Effective mass along ∇x from the ground state's density, in a body-centred tetragonal lattice with space group I422

In the infinite continuum, H = −∇² + (∇²√ρ)/√ρ has ground state √ρ, where

ρ = 1 − 0.1 C₁ + 0.25 C₂ + 0.1 C₃
C₁ = cos x cos y
C₂ = cos x cos z + cos y cos z
C₃ = sin 2x sin y sin z − sin x sin 2y sin z

The coordinates are the phases of the reciprocal basis vectors, in which ∇² = ∂x² + ∂y² + 1.5∂z². For small k along ∇x the lowest band is φ|k|². Bound φ = m/m*, which is also a mean-field condensate's superfluid fraction at this density.

Bounds are rounded outwards (lower ones down, upper ones up). Percentages come from the printed numbers.

For periodic u, the state √ρ exp(iκ(x + u)) has energy κ²J, where J = ⟨ρ|∇(x + u)|²⟩ is a mean over the cell. The best u is exact to order κ², so φ = min J. Subdividing the cell proves 0.39 ≤ ρ ≤ 1.41, so φ ≥ 0.39. By Cauchy–Schwarz, any conserved current also gives a lower bound. A uniform one gives φ ≥ 1/⟨1/ρ⟩ ≥ 0.95, and straight streamlines (Leggett) the mean of each line's harmonic mean, φ ≥ 0.97. At fixed x, ρ averages to 1, so no u(x) improves on φ ≤ 1.

Any u has a residual r = ∇·ρ∇(x + u), and correcting it would lower J by exactly ⟨r (−∇·ρ∇)⁻¹ r⟩. Replacing ρ there by its extremes puts the minimum between J − R/0.39 and J − R/1.41, where R = ⟨r (−∇²)⁻¹ r⟩. These 31 waves are needed, with −∇²f = tf:

wave | t | mean square
f₁ = sin x cos y | 2 | 1/4
f₂ = sin x cos z | 2.5 | 1/4
f₃ = cos 2x sin y sin z | 6.5 | 1/8
f₄ = cos x sin 2y sin z | 6.5 | 1/8
f₅ = sin y sin z | 2.5 | 1/4
f₆ = sin 2x | 4 | 1/2
f₇ = sin 2x cos y cos z | 6.5 | 1/8
f₈ = sin x cos 2y cos z | 6.5 | 1/8
f₉ = sin 2x cos 2y | 8 | 1/4
f₁₀ = cos x sin y sin 2z | 8 | 1/8
f₁₁ = sin x cos y cos 2z | 8 | 1/8
f₁₂ = sin 3x cos y | 10 | 1/4
f₁₃ = sin 2x cos 2z | 10 | 1/4
f₁₄ = sin x cos 3y | 10 | 1/4
f₁₅ = sin 2y sin 2z | 10 | 1/4
f₁₆ = sin 3y sin z | 10.5 | 1/4
f₁₇ = cos 2x sin 2y sin 2z | 14 | 1/8
f₁₈ = cos 3x sin 2y sin z | 14.5 | 1/8
f₁₉ = cos 2x sin 3y sin z | 14.5 | 1/8
f₂₀ = sin 4x | 16 | 1/2
f₂₁ = cos 3x sin y sin 2z | 16 | 1/8
f₂₂ = sin 3x cos y cos 2z | 16 | 1/8
f₂₃ = cos x sin 3y sin 2z | 16 | 1/8
f₂₄ = sin x cos 3y cos 2z | 16 | 1/8
f₂₅ = sin 3x cos 3y | 18 | 1/4
f₂₆ = sin 4x cos 2y | 20 | 1/4
f₂₇ = sin 2x cos 4y | 20 | 1/4
f₂₈ = sin 4x cos 2z | 22 | 1/4
f₂₉ = sin 3x cos 3y cos 2z | 24 | 1/8
f₃₀ = sin 4x cos 2y cos 2z | 26 | 1/8
f₃₁ = sin 2x cos 4y cos 2z | 26 | 1/8

∇x·∇C₁ = −f₁, ∇x·∇C₂ = −f₂ and ∇x·∇C₃ = 2 f₃ − f₄. So u = 0 has r = 0.1 f₁ − 0.25 f₂ + 0.2 f₃ − 0.1 f₄ and R = 0.1²×(1/4)/2 + 0.25²×(1/4)/2.5 + 0.2²×(1/8)/6.5 + 0.1²×(1/8)/6.5 ≈ 0.008462, giving 0.9783 ≤ φ ≤ 0.9940. Next vary u in f₁, f₂, f₃ and f₄.

−∇·(C₁∇f₁) = (1/2) f₆ + f₉
−∇·(C₂∇f₁) = (1/2) f₂ + (3/2) f₇ + (3/2) f₈
−∇·(C₃∇f₁) = (1/4) f₃ + (1/4) f₄ + (1/4) f₅ − (3/4) f₁₆ − (5/4) f₁₈ + (5/4) f₁₉
−∇·(C₁∇f₂) = (7/4) f₇
−∇·(C₂∇f₂) = (1/2) f₁ + (1/2) f₆ + 2 f₁₁ + (5/4) f₁₃
−∇·(C₃∇f₂) = (1/2) f₁₀ − (3/4) f₁₅ + (5/4) f₁₇ − (3/2) f₂₁
−∇·(C₁∇f₃) = (11/8) f₄ + (19/8) f₁₈
−∇·(C₂∇f₃) = (3/2) f₁₀ + (9/4) f₁₇ + (5/2) f₂₁
−∇·(C₃∇f₃) = (1/8) f₁ − (1/2) f₁₁ − (5/8) f₁₂ − (5/8) f₁₄ + f₂₀ + f₂₂ + f₂₄ + (9/8) f₂₅ − (5/4) f₂₆ − (11/8) f₂₈ − (3/2) f₂₉ + (13/8) f₃₀
−∇·(C₁∇f₄) = (11/8) f₃ + (7/8) f₅ + (15/8) f₁₆ + (19/8) f₁₉
−∇·(C₂∇f₄) = (3/2) f₁₀ + (7/4) f₁₅ + (9/4) f₁₇ + (5/2) f₂₃
−∇·(C₃∇f₄) = (1/8) f₁ − (1/4) f₆ − (1/2) f₁₁ + (5/8) f₁₂ + (5/8) f₁₃ − (5/8) f₁₄ − f₂₂ + f₂₄ − (9/8) f₂₅ + (5/4) f₂₇ + (3/2) f₂₉ − (13/8) f₃₁

With coefficients c₁, c₂, c₃ and c₄, J = 1 − 0.05 c₁ + 0.125 c₂ − 0.05 c₃ + 0.025 c₄ + 0.5 c₁² + 0.0625 c₁c₂ + 0.00625 c₁c₃ + 0.00625 c₁c₄ + 0.625 c₂² + 0.8125 c₃² − 0.034375 c₃c₄ + 0.8125 c₄². Near its minimum, u = 0.06 f₁ − 0.1 f₂ + 0.03 f₃ − 0.01 f₄ has J ≈ 0.991255 and
r = −0.00775 f₁ − 0.0075 f₂ + 0.002125 f₃ − 0.032375 f₄ − 0.002375 f₅ + 0.01525 f₆ − 0.04 f₇ − 0.0225 f₈ + 0.006 f₉ − 0.0025 f₁₀ + 0.051 f₁₁ + 0.0025 f₁₂ + 0.031875 f₁₃ + 0.00125 f₁₄ − 0.003125 f₁₅ + 0.002625 f₁₆ + 0.00125 f₁₇ + 0.014625 f₁₈ − 0.009875 f₁₉ − 0.003 f₂₀ − 0.03375 f₂₁ − 0.004 f₂₂ + 0.00625 f₂₃ − 0.002 f₂₄ − 0.0045 f₂₅ + 0.00375 f₂₆ + 0.00125 f₂₇ + 0.004125 f₂₈ + 0.006 f₂₉ − 0.004875 f₃₀ − 0.001625 f₃₁.
Then R ≈ 0.000185 (its largest parts being 22% from f₁₁, 17% from f₇ and 16% from f₆), so 0.99078 ≤ φ ≤ 0.99113. The best u has the symmetry of ∇x·∇ρ, and all such waves up to a cutoff give:

symmetrized waves in u | J ≤ | φ ≥ | φ ≤ | width/(1 − φ) | time
8 with t ≤ 6.5 | 0.99115 | 0.99088 | 0.99108 | 2.2% | 1 ms
19 with t ≤ 14 | 0.991052 | 0.991010 | 0.991041 | 0.35% | 0.9 ms
43 with t ≤ 22 | 0.9910356 | 0.9910328 | 0.9910349 | 0.023% | 4 ms
103 with t ≤ 38.5 | 0.99103443 | 0.99103438 | 0.99103442 | 0.00045% | 8 ms

So 1.00904668 ≤ m*/m ≤ 1.00904673. Second order in ρ − 1 gives 1 − 0.008462, which is provably too high, by about 5.6% of 1 − φ. Along ∇z, φ lies in [0.97944, 0.97945], so that direction is heavier.

Changing the modulation gives:

ρ | second order | certified φ
1 − 0.05 C₁ + 0.125 C₂ + 0.05 C₃ | 0.99788 | [0.99783, 0.99784]
1 + 0.05 C₁ − 0.125 C₂ − 0.05 C₃ | 0.99788 | [0.99791, 0.99792]
1 + 0.25 C₂ + 0.1 C₃ | 0.99279 | [0.99266, 0.99267]
1 − 0.1 C₁ + 0.1 C₃ | 0.99779 | [0.99780, 0.99781]
1 − 0.1 C₁ + 0.25 C₂ | 0.99250 | [0.99199, 0.99200]